Three lower bounds compared for a three-term power-law potential on the half-line

A particle on the half-line x > 0, with ψ(0) = 0, has H = −d²/dx² + V with V = x²/2 + 2x + 6/x² (ħ²/2m = 1). E₀ is its lowest energy. Bound E₀ by a solvable potential, by a factorization and by Temple's inequality.

Bounds are rounded outwards (lower ones down, upper ones up). Gaps, percentages and ratios of misses come from the rounded numbers as printed.

Writing ψ = xf(x) makes f a radial function in 3 dimensions, with ∇²f = f″ + 2f′/x and weight x².

The isotonic potential V₀ = 49x²/100 + 231/(100x²) has levels eₙ = (7/10)(4n + 26/5). Since
  x²(V − V₀ − 93/20) = x⁴/100 + 2x³ − 93x²/20 + 369/100 = x(x − 3/2)²(x/100 + 203/100) + (567/400)(x − 29/18)² + 17/1600 ≥ 0
min–max gives E₀ ≥ 91/25 + 93/20 = 829/100.

For real W(x), integrating ‖f′ + Wf‖² by parts gives H = A†A + U, with A = d/dx + W and U = V + div W − W², where div W = W′ + 2W/x (it is enough to treat f that vanish near x = 0). As A†A ≥ 0, E₀ ≥ inf U, and a number lies under U if the difference can be written with no negative term. With W = kx + b + a/x, U = (1/2 − k²)x² + (2 − 2bk)x − 2ak − b² + 3k + (2b − 2ab)/x + (−a² + a + 6)/x², and inf U is largest near a = −2.00, b = 0.571 and k = 0.707. For W = 7x/10 + 3/5 − 2/x,
  div W = 21/10 + 6/(5x) − 2/x² and W² = 49x²/100 + 21x/25 − 61/25 − 12/(5x) + 4/x²
  U = x²/100 + 29x/25 + 227/50 + 18/(5x)
  x(U − 173/20) = x³/100 + 29x²/25 − 411x/100 + 18/5 = (1/100)x(x − 2)² + (6/5)(x − 83/48)² + 23/1920 ≥ 0
so E₀ ≥ 173/20 = 8.65.

Let E₁ be the next level. The isotonic potential V₀ = 49x²/100 + 231/(100x²) has levels eₙ = (7/10)(4n + 26/5). Since
  x²(V − V₀ − 23/5) = x⁴/100 + 2x³ − 23x²/5 + 369/100 = (x − 3/2)²(x²/100 + 203x/100 + 281/200) + (47/800)(x − 3)² + 3x²/800 ≥ 0
min–max gives E₁ ≥ 161/25 + 23/5 = 276/25 > 11. If E₁ ≥ ρ, then (H − E₀)(H − ρ) ≥ 0, so a state of mean energy η < ρ and variance σ² gives Temple's bounds η − σ²/(ρ − η) ≤ E₀ ≤ η.

For f = φ = x⁴ e^(−3x), (H + 9)f = (x²/2 + 2x + 30/x − 14/x²)φ. Averaging over the normalized φ², ⟨xⁿ⁺¹⟩/⟨xⁿ⟩ = (n + 11)/6, so ⟨1/x⁴⟩ = 9/35, ⟨1/x³⟩ = 3/10, ⟨1/x²⟩ = 2/5, ⟨1/x⟩ = 3/5, ⟨x⟩ = 11/6, ⟨x²⟩ = 11/3, ⟨x³⟩ = 143/18 and ⟨x⁴⟩ = 1001/54. Then
  (f, (H + 9)f) = ⟨x²/2 + 2x + 30/x − 14/x²⟩ = 11/6 + 11/3 + 18 − 28/5 = 179/10
  ‖(H + 9)f‖² = ⟨x⁴/4 + 2x³ + 4x² + 30x + 106 − 56/x + 900/x² − 840/x³ + 196/x⁴⟩ = 1001/216 + 143/9 + 44/3 + 55 + 106 − 168/5 + 360 − 252 + 252/5 = 346669/1080
so η = −9 + 179/10 = 89/10 and σ² = 346669/1080 − (179/10)² = 3131/5400. Thus E₀ ≥ 89/10 − (3131/5400)/(11 − 89/10) = 19559/2268 > 8.623.

So 8.650 ≤ E₀ ≤ 8.900, a gap of 12% of the zero-point energy (2.07). Numerically (uncertified) E₀ ≈ 8.8568. On the same scale the lower bounds 8.290, 8.650 and 8.623 miss it by 27%, 10% and 11%, and the upper by 2.1%. Here the factorization comes 0.2338/0.2068 ≈ 1.1 times closer than Temple's inequality.